A donor with 49 nuclei, in a field

An electron spin 1/2 has H = 300 Sᶻ + Σ A S·I (model values, MHz) with 1 × ⁷⁵As (I = 3/2, A = 60), 12 × ²⁹Si (I = 1/2, A = 30), 12 × ²⁹Si (I = 1/2, A = 8) and 24 × ²⁹Si (I = 1/2, A = 2). Bound the lowest energy E at M = Sᶻ + Σ Iᶻ = −18, 0 and 8.

Bounds are rounded outwards (lower ones down, upper ones up), and the pieces' minima and the coefficients in Hψ/ψ are rounded down. Gains and percentages come from the printed bounds.

A star of bonds has no sign problem, so by Perron–Frobenius each group's total spin K is maximal in the lowest state, K = (3/2, 6, 6, 12). Give each a piece A S·K + βSᶻ − μm, with m = Sᶻ + Kᶻ. These sum to H − μM if Σβ = 300 + 3μ, and then E ≥ μM + the sum of their minima. Their lower Breit–Rabi levels are −A/4 − μm − ½√(A²(K+½)² + 2Aβm + β²), or AK/2 ± β/2 − μm in the stretched states m = ±(K+½). With μ = 0, β = (191, 86, 23, 0) gives E ≥ −150.832 − 143.332 − 38.253 − 13.000 = −345.417 at every M.

Barta's bound is E ≥ min Hψ/ψ for any ψ > 0, with the off-diagonal elements made negative. View a group as 2K qubits with n up, and take ψ = Π zⁿ. To the diagonal energy, flip-flops add −Σ|A|z(2K − n)/2 with the electron up, and −Σ|A|n/(2z) with it down.

M = −18. The basis state Sᶻ = −1/2, Kᶻ = (3/2, −1, −6, −12) gives E ≤ −(300 + 60×3/2 − 30×1 − 8×6 − 2×12)/2 = −144. With μ = −10 the minima are:
  A = 60, β = 46, at m = 0: −15 − ½√(120² + 46²) ≥ −79.258
  A = 30, β = 148, at m = −3/2: −7.5 − 15 − ½√(195² − 13320 + 148²) ≥ −130.446
  A = 8, β = 59, at m = −11/2: −2 − 55 − ½√(52² − 5192 + 59²) ≥ −72.756
  A = 2, β = 17, at m = −25/2 (stretched): 12 − 8.5 − 125 ≥ −121.500
So E ≥ −79.258 − 130.446 − 72.756 − 121.500 + 180 = −223.96. With z = (1.4, 0.86, 0.14, 0.032), Hψ/ψ is at least:
  electron up, Σn = 7: −309.288 + 72n₁ + 27.9n₂ + 4.56n₃ + 1.032n₄, least at (0, 0, 0, 7): −302.064
  electron down, Σn = 8: 21 − 51.429n₁ − 32.442n₂ − 32.572n₃ − 32.25n₄, least at (3, 0, 5, 0): −296.147
So E ≥ −302.064 by Barta. Diagonalizing 230 states certifies [−200.643, −200.642], with ⟨Kᶻ⟩ ≈ (0.59, −0.64, −5.67, −11.97).

M = 0. The basis state Sᶻ = −1/2, Kᶻ = (3/2, 6, 5, −12) gives E ≤ −(300 + 60×3/2 + 30×6 + 8×5 − 2×12)/2 = −293. With μ = −2.3 the minima are:
  A = 60, β = 152, at m = 1: −15 + 2.3 − ½√(120² + 18240 + 152²) ≥ −130.751
  A = 30, β = 46, at m = 11/2: −7.5 + 12.65 − ½√(195² + 15180 + 46²) ≥ −112.453
  A = 8, β = 55.1, at m = 7/2: −2 + 8.05 − ½√(52² + 3085.6 + 55.1²) ≥ −40.923
  A = 2, β = 40, at m = −23/2: −0.5 − 26.45 − ½√(25² − 1840 + 40²) ≥ −36.761
So E ≥ −130.751 − 112.453 − 40.923 − 36.761 = −320.888. With z = (1.6, 1.6, 1.6, 1), Hψ/ψ is at least:
  electron up, Σn = 25: −553.8 + 78n₁ + 39n₂ + 10.4n₃ + 2n₄, least at (0, 0, 1, 24): −495.4
  electron down, Σn = 26: 21 − 48.75n₁ − 24.375n₂ − 6.5n₃ − 2n₄, least at (3, 12, 11, 0): −489.25
So E ≥ −495.4 by Barta. Diagonalizing 1342 states certifies [−303.491, −303.490], with ⟨Kᶻ⟩ ≈ (1.48, 5.93, 5.04, −11.97).

M = 8. The basis state Sᶻ = −1/2, Kᶻ = (3/2, 6, 6, −5) gives E ≤ −(300 + 60×3/2 + 30×6 + 8×6 − 2×5)/2 = −304. With μ = −1.1 the minima are:
  A = 60, β = 162, at m = 1: −15 + 1.1 − ½√(120² + 19440 + 162²) ≥ −136.461
  A = 30, β = 58, at m = 11/2: −7.5 + 6.05 − ½√(195² + 19140 + 58²) ≥ −124.464
  A = 8, β = 18, at m = 9/2: −2 + 4.95 − ½√(52² + 1296 + 18²) ≥ −29.929
  A = 2, β = 58.7, at m = −11/2: −0.5 − 6.05 − ½√(25² − 1291.4 + 58.7²) ≥ −32.910
So E ≥ −136.461 − 124.464 − 29.929 − 32.910 − 8.8 = −332.564. With z = (1.7, 1.7, 3.5, 17), Hψ/ψ is at least:
  electron up, Σn = 33: −1056 + 81n₁ + 40.5n₂ + 18n₃ + 18n₄, least at (0, 0, 12, 21): −462
  electron down, Σn = 34: 21 − 47.648n₁ − 23.824n₂ − 5.143n₃ − 1.059n₄, least at (3, 12, 12, 7): −476.961
So E ≥ −476.961 by Barta. Diagonalizing 1058 states certifies [−313.885, −313.884], with ⟨Kᶻ⟩ ≈ (1.49, 5.96, 5.96, −4.92).

Each bound's distance from the upper end of E's enclosure, relative to that end's gain below the basis state. The last two bounds optimize a log ψ that is quadratic in the n's:
M | gain | pieces | Barta | quadratic, lower | quadratic, upper
−18 | 56.642 | 41% | 179% | −202.63 (3.5%) | −200.621 (0.037%)
0 | 10.49 | 166% | 1829% | −311.83 (80%) | −303.477 (0.12%)
8 | 9.884 | 189% | 1650% | −323.53 (97.6%) | −313.869 (0.15%)